Random pinning in a harmonic two-sublattice honeycomb lattice: the zero-point energy

Atoms of mass 1 (A) and 4 (B) on the infinite two-sublattice honeycomb lattice (every bond joins an A to a B) have one displacement x each. An A site (1/2 of all) has 3 neighbours, and a B site has 3 neighbours. A bond costs ½K(x_i − x_j)², with K = 1, and each B site has a tether ½x². Independently, with probability 1/2, each tether has its stiffness multiplied by 4.
Bound the quantum ground-state energy per atom, e, with ħ = 1.

Bounds and ranges, including those in percent, are rounded outwards (lower ends down, upper ends up). Gaps and other percentages come from the printed bounds.

Let ξ = 1 or 4 be the factor on a tether's stiffness, so that ξ_k = ⟨ξᵏ⟩ = 5/2, 17/2, 65/2, 257/2. With D the force-constant matrix in mass-weighted coordinates, e = ½ tr √D per atom. This is 0.659505 to 0.659506 if every ξ = 1, and 0.749148 to 0.749149 if every ξ = 4. It is jointly concave in the ξ's and, as a trace norm, jointly convex in their square roots. By Jensen's inequality, the uniform crystal with ξ = 5/2 gives e ≤ 0.70837, and that with ξ = 9/4 = ⟨√ξ⟩² gives e ≥ 0.70091. Raising one ξ lowers D^(−1/2), and with it the slope of e in any other, so e is also concave in the probability. Two pure domains thus give e ≥ 1/2 × 0.659505 + 1/2 × 0.749148 ≥ 0.70432.

At most μ₀ = 1 mode per atom can have ω > 0. The moments μ_k = tr Dᵏ per atom are sums over closed walks on the atoms. Staying has the weight 3/m on A and (3 + ξ)/m on B, and stepping along a bond −K/m. Using one tether j times brings a factor ξ_j:
μ₁ = 15/8 + (1/8)ξ₁ = 35/16
μ₂ = 177/32 + (3/16)ξ₁ + (1/32)ξ₂ = 401/64
μ₃ = 2295/128 + (63/128)ξ₁ + (9/128)ξ₂ + (1/128)ξ₃ = 5123/256
μ₄ = 30369/512 + (243/128)ξ₁ + (51/256)ξ₂ + (3/128)ξ₃ + (1/512)ξ₄ = 68369/1024

Now 2e sums ω over the modes, and μ_k sums ω²ᵏ. By Hölder's inequality, e ≤ ½√(μ₀μ₁) ≤ 0.7396 and e ≥ ½√(μ₁³/μ₂) ≥ 0.6462. Polynomials that are nonnegative for ω ≥ 0 and have no odd power beyond ω, summed over the modes, do better:
(ω − 1)²(ω − 2)²(ω² + 6ω + 11) = ω⁶ − 12ω⁴ + 75ω² − 108ω + 44 ≥ 0, so 216e ≤ 44μ₀ + 75μ₁ − 12μ₂ + μ₃, or e ≤ 0.7079.
ω(ω − 1.5)²(ω − 2)²(244ω³ + 1708ω² + 4309ω + 4116) = 244ω⁸ − 3194ω⁶ + 16155.25ω⁴ − 47655ω² + 37044ω ≥ 0, so 74088e ≥ 47655μ₁ − 16155.25μ₂ + 3194μ₃ − 244μ₄, or e ≥ 0.6836.

Such polynomials with n double roots need the moments up to μ_2n, and the best roots are Gauss nodes. The moments are exact, from an expansion in the fluctuations of ξ with the listed number of terms.
n | μ_2n/μ_(2n−1) | terms | e ≥ | e ≤ | gap/upper bound | seconds from n − 1 to n
2 | 3.34 | 27 | 0.6956 | 0.7065 | 1.5% | 0.002
3 | 3.44 | 66 | 0.7015 | 0.7049 | 0.48% | 0.002
4 | 3.50 | 150 | 0.70398 | 0.70453 | 0.078% | 0.003
5 | 3.54 | 330 | 0.704255 | 0.704479 | 0.032% | 0.004
6 | 3.58 | 705 | 0.704421 | 0.704466 | 0.0064% | 0.005
8 | 3.65 | 3048 | 0.704458 | 0.704463 | 0.00071% | 0.02
In all, 0.704458 ≤ e ≤ 0.704463.

The random mixture lies 0.018% to 0.020% above two pure domains. At other probabilities, with n = 15:
probability | μ₁ | μ₂ | e ≥ | e ≤ | excess over domains
0.1 | 2.0375 | 5.853125 | 0.668521 | 0.668522 | 0.007% to 0.008%
0.25 | 2.09375 | 6.0078125 | 0.682021 | 0.682022 | 0.015% to 0.016%
0.75 | 2.28125 | 6.5234375 | 0.726835 | 0.726836 | 0.013% to 0.014%
0.9 | 2.3375 | 6.678125 | 0.740230 | 0.740231 | 0.006% to 0.007%